Density-matrix bounds for phosphine (PH₃) along its umbrella motion at P, (8e, 7o)

The model geometry is C3v, with these bond lengths in Å: each P–H 1.43. Angle: H1–P–H2 93°. The three bonds of P make equal angles θ with a plane through it, and are tilted rigidly, at fixed azimuths, to θ = 0°, 10°, 15°, 20°, 25°, 30° and 40°. At each point H is the Coulomb Hamiltonian of 8 electrons in the 7 natural orbitals of a ¹A′ CASSCF/cc-pVDZ solution, with 5 inner orbitals (4 a′, 1 a″) kept full. This finite model is defined by its integrals in double precision, and its lower bounds say nothing about the continuum.

Orbitals at 30° (Cs labels; main atomic weights):
1 (a′): on P; P 3s 73%, H 1s 11%
2 (a′): σ(P–H); P 3p 67%, H 1s 31%
3 (a′): σ(P–H1); P 3p 45%, H1 1s 35%
4 (a″): σ(P–H2, P–H3); H2/H3 1s 53%, P 3p 45%
5 (a′): σ*(P–H1); P 3p 54%, H1 1s 30%
6 (a″): σ*(P–H2, P–H3); P 3p 54%, H2/H3 1s 45%
7 (a′): σ*(P–H); H 1s 52%, P 3p 22%

E(θ) is H's lowest singlet eigenvalue, in millihartree (mEh) from −342.469 hartree. The correlation energy will mean its depth below the restricted Hartree–Fock solution of H that is reached from Φ, the closed-shell determinant of these orbitals with most weight in that state. How do the lower bounds hold up along this path, and do MP2 or coupled cluster fall below them?

Energy bounds are rounded outwards (lower ones down, upper ones up), and MP2, CCSD and CCSD(T) energies towards E. The bounds' gaps, and the percentages that follow, come from the printed numbers.

⟨H⟩ is linear in the one- and two-electron density matrices (the moments), so its minimum under conditions that every state obeys is a lower bound, here certified in interval arithmetic. The minimizing moments are called the optimum. With annihilators a, occupations n = a†a and their total N, ⟨B†B⟩ ≥ 0 for any linear combination B of monomials aa (D), a†a† (Q) or a†a (G). For aaa (T1) or a†aa (T2), the three-electron terms cancel in ⟨B†B + BB†⟩ ≥ 0. The moments are spin-invariant, and obey the sum rules ⟨X(N − 8)⟩ = ⟨XS_z⟩ = 0 for X = 1 or a†a.

Full CI gives the trial state Ψ (¹A′), which is numerically exact, so the gaps below are the lower bounds' own slack.
θ | natural occupations | weight of Φ | correlation energy | E ≤
0° | 1.99 1.99 1.97 1.97 0.04 0.02 0.02 | 0.96 | 49.4 | 12.296
10° | 2.00 1.98 1.97 1.97 0.04 0.02 0.02 | 0.96 | 50.2 | −4.436
15° | 2.00 1.98 1.97 1.97 0.04 0.02 0.02 | 0.96 | 50.1 | −19.460
20° | 2.00 1.98 1.97 1.97 0.03 0.02 0.02 | 0.96 | 49.9 | −33.812
25° | 1.99 1.98 1.97 1.97 0.03 0.03 0.03 | 0.96 | 49.9 | −44.804
30° | 1.99 1.98 1.97 1.97 0.03 0.03 0.02 | 0.96 | 50.3 | −50.686
40° | 1.99 1.98 1.97 1.97 0.04 0.04 0.02 | 0.96 | 53.6 | −43.501

Lower bounds, with each gap as a share of the correlation energy:
θ | DQ | DQG | DQG+T1 | DQG+T1+T2
0° | −33.9 (94%) | 3.66 (17%) | 10.952 (2.7%) | 12.218 (0.16%)
10° | −51.8 (94%) | −12.57 (16%) | −5.990 (3.1%) | −4.509 (0.15%)
15° | −67.4 (96%) | −27.45 (16%) | −21.301 (3.7%) | −19.533 (0.15%)
20° | −82.3 (97%) | −41.46 (15%) | −35.89 (4.2%) | −33.880 (0.14%)
25° | −92.6 (96%) | −52.25 (15%) | −47.00 (4.4%) | −44.863 (0.12%)
30° | −95.6 (89%) | −57.59 (14%) | −52.82 (4.2%) | −50.735 (0.097%)
40° | −105.6 (116%) | −49.32 (11%) | −45.53 (3.8%) | −43.551 (0.093%)
mean seconds | 0.08 | 0.1 | 0.3 | 2.0

Next is the DQG optimum, uncertified. An eigenvalue is the least value of a condition's mean square over B with coefficients of norm 1 (– if above −10⁻⁵).
θ | DQG gap | largest difference from Ψ's occupations | T1 eigenvalue | T2 eigenvalue | gap closed by T1
0° | 8.636 | 0.0059 | −0.0071 | −0.010 | 84%
10° | 8.134 | 0.0068 | −0.0070 | −0.0096 | 81%
15° | 7.99 | 0.0064 | −0.0072 | −0.0092 | 77%
20° | 7.648 | 0.0061 | −0.0070 | −0.0090 | 73%
25° | 7.446 | 0.0066 | −0.0065 | −0.0086 | 71%
30° | 6.904 | 0.0060 | −0.0057 | −0.0076 | 69%
40° | 5.819 | 0.0063 | −0.0057 | −0.0062 | 65%

At 0°, where the DQG gap is largest in mEh, Ψ has the leading weights |2222000⟩ 0.962, |2220200⟩ 0.0043, |2202200⟩ 0.0043 (digits are occupations of that point's natural orbitals, in order). The DQG optimum violates T1, for example on orbitals 2 [σ(P–H)], 3 [σ(P–H1)] and 6 [σ*(P–H1)]. Take B₁ = a₆↓a₃↑a₂↑ and B₂ = a₆↑a₃↑a₂↓ (braces are anticommutators).
rounded mean of | Ψ | DQG
{B₁†, B₁} = n₂↑n₃↑n₆↓ + (1−n₂↑)(1−n₃↑)(1−n₆↓) = 1 − n₂↑ − n₃↑ − n₆↓ + n₂↑n₃↑ + n₂↑n₆↓ + n₃↑n₆↓ | 0.0018 | 0.0003
{B₂†, B₂} = n₂↓n₃↑n₆↑ + (1−n₂↓)(1−n₃↑)(1−n₆↑) | 0.0031 | 0.0000
{B₁†, B₂} = [n₃↑ + (1−n₃↑)]a†₂↑a†₆↓a₆↑a₂↓ = a†₂↑a†₆↓a₆↑a₂↓ | 0.0005 | 0.0017
In the last column B₂ has a mean square of about zero, which by Cauchy–Schwarz leaves no room for such a cross term. For B = B₁ − B₂, ⟨B†B + BB†⟩ = 0.0003 + 0.0000 − 2×0.0017 = −0.0031, against 0.0039 in Ψ. Alone, this 2×2 block gives E ≥ 3.77, closing 1.3% of the gap.

That optimum also violates T2, for example on orbitals 2 [σ(P–H)] and 5 [σ*(P–H)]. For B = a†₂↓a₅↑a₂↑, {B†, B} = n₂↑(1−n₂↓)n₅↑ + (1−n₂↑)n₂↓(1−n₅↑) = n₂↓ − n₂↑n₂↓ + n₂↑n₅↑ − n₂↓n₅↑ has the mean 0.0029 in Ψ, but −0.0009 in that optimum. Alone, this inequality gives E ≥ 3.72, closing 0.7% of the gap.

At 30°, Ψ has the leading weights |2222000⟩ 0.961, |2202200⟩ 0.0050, |2220020⟩ 0.0050. The DQG optimum violates T1, for example on orbitals 2 [σ(P–H)], 3 [σ(P–H1)], 4 [σ(P–H2, P–H3)], 5 [σ*(P–H1)], 6 [σ*(P–H2, P–H3)] and 7 [σ*(P–H)]. Take B₁ = a₅↑a₄↑a₂↑, B₂ = a₆↑a₃↑a₂↑ and B₃ = a₇↑a₄↑a₂↑.
rounded mean of | Ψ | DQG
{B₁†, B₁} = n₂↑n₄↑n₅↑ + (1−n₂↑)(1−n₄↑)(1−n₅↑) = 1 − n₂↑ − n₄↑ − n₅↑ + n₂↑n₄↑ + n₂↑n₅↑ + n₄↑n₅↑ | 0.0090 | 0.0082
{B₂†, B₂} = n₂↑n₃↑n₆↑ + (1−n₂↑)(1−n₃↑)(1−n₆↑) | 0.0090 | 0.0082
{B₃†, B₃} = n₂↑n₄↑n₇↑ + (1−n₂↑)(1−n₄↑)(1−n₇↑) | 0.0042 | 0.0021
{B₁†, B₂} = [n₂↑ + (1−n₂↑)]a†₄↑a†₅↑a₆↑a₃↑ = a†₄↑a†₅↑a₆↑a₃↑ | −0.0037 | −0.0051
{B₁†, B₃} = [n₂↑n₄↑ − (1−n₂↑)(1−n₄↑)]a†₅↑a₇↑ = −(1 − n₂↑ − n₄↑)a†₅↑a₇↑ | 0.0025 | 0.0028
{B₂†, B₃} = [n₂↑ + (1−n₂↑)]a†₃↑a†₆↑a₇↑a₄↑ = a†₃↑a†₆↑a₇↑a₄↑ | 0.0025 | 0.0028
For B = B₁ + B₂ − B₃, the last column gives ⟨B†B + BB†⟩ = 0.0082 + 0.0082 + 0.0021 − 2×0.0051 − 2×0.0028 − 2×0.0028 = −0.0029, against 0.0048 in Ψ. Alone, this 3×3 block gives E ≥ −57.50, closing 1.3% of the gap.

That optimum also violates T2, for example on orbitals 1 [on P], 2 [σ(P–H)] and 7 [σ*(P–H)]. Take B₁ = a†₂↓a₇↑a₁↑ and B₂ = a†₁↓a₇↑a₁↑.
rounded mean of | Ψ | DQG
{B₁†, B₁} = n₁↑(1−n₂↓)n₇↑ + (1−n₁↑)n₂↓(1−n₇↑) = n₂↓ − n₁↑n₂↓ + n₁↑n₇↑ − n₂↓n₇↑ | 0.0059 | 0.0073
{B₂†, B₂} = n₁↑(1−n₁↓)n₇↑ + (1−n₁↑)n₁↓(1−n₇↑) | 0.0010 | 0.0005
{B₁†, B₂} = −[n₁↑n₇↑ − (1−n₁↑)(1−n₇↑)]a†₁↓a₂↓ = (1 − n₁↑ − n₇↑)a†₁↓a₂↓ | −0.0020 | −0.0029
In the last column the cross term's size exceeds the Cauchy–Schwarz limit √(0.0073×0.0005) = 0.0019. For B = B₁ + 2B₂, ⟨B†B + BB†⟩ = 0.0073 + 4×0.0005 − 4×0.0029 = −0.0023, against 0.0019 in Ψ. Alone, this 2×2 block gives E ≥ −57.54, closing 0.7% of the gap.

At 40°, Ψ has the leading weights |2222000⟩ 0.956, |2202200⟩ 0.0067, |2220020⟩ 0.0067. The DQG optimum violates T2, for example on orbitals 1 [on P], 2 [σ(P–H)] and 7 [σ*(P–H)]. Take B₁ = a†₂↓a₇↓a₁↑ and B₂ = a†₁↓a₇↓a₁↑.
rounded mean of | Ψ | DQG
{B₁†, B₁} = n₁↑(1−n₂↓)n₇↓ + (1−n₁↑)n₂↓(1−n₇↓) = n₂↓ − n₁↑n₂↓ + n₁↑n₇↓ − n₂↓n₇↓ | 0.0050 | 0.0051
{B₂†, B₂} = n₁↑(1−n₁↓)n₇↓ + (1−n₁↑)n₁↓(1−n₇↓) | 0.0013 | 0.0003
{B₁†, B₂} = −[n₁↑n₇↓ − (1−n₁↑)(1−n₇↓)]a†₁↓a₂↓ = (1 − n₁↑ − n₇↓)a†₁↓a₂↓ | 0.0020 | 0.0032
In the last column the cross term's size exceeds the Cauchy–Schwarz limit √(0.0051×0.0003) = 0.0012. For B = B₁ − 2B₂, ⟨B†B + BB†⟩ = 0.0051 + 4×0.0003 − 4×0.0032 = −0.0065, against 0.0022 in Ψ. Alone, this 2×2 block, the better of two tried, gives E ≥ −49.12, closing 3.4% of the gap.

MP2, CCSD (iterated from the CISD amplitudes) and CCSD(T) are floating-point values for the same H, on the restricted Hartree–Fock solution that Φ relaxes to.
θ | HOMO–LUMO gap (hartree) | MP2 | CCSD | CCSD(T)
0° | 0.57 | 29.1 | 12.66 | 12.430
10° | 0.63 | 13.0 | −4.13 | −4.330
15° | 0.69 | −2.0 | −19.18 | −19.369
20° | 0.76 | −16.6 | −33.57 | −33.734
25° | 0.77 | −27.7 | −44.60 | −44.739
30° | 0.75 | −33.5 | −50.521 | −50.636
40° | 0.74 | −25.5 | −43.404 | −43.478
All the values shown lie above the upper bounds, and so above E.

One point's lower bound and another's upper bound enclose E(0°) − E(30°), which the trial energies put at 62.982.
conditions | at least | at most | width over that
DQG | 3.66 − (−50.686) = 54.346 | 12.296 − (−57.59) = 69.886 | 25%
DQG+T1 | 10.952 − (−50.686) = 61.638 | 12.296 − (−52.82) = 65.116 | 5.5%
DQG+T1+T2 | 12.218 − (−50.686) = 62.904 | 12.296 − (−50.735) = 63.031 | 0.20%
DQG+T1 proves that 30° is the lowest of these points in this orbital space, whereas DQG cannot rule out 25°.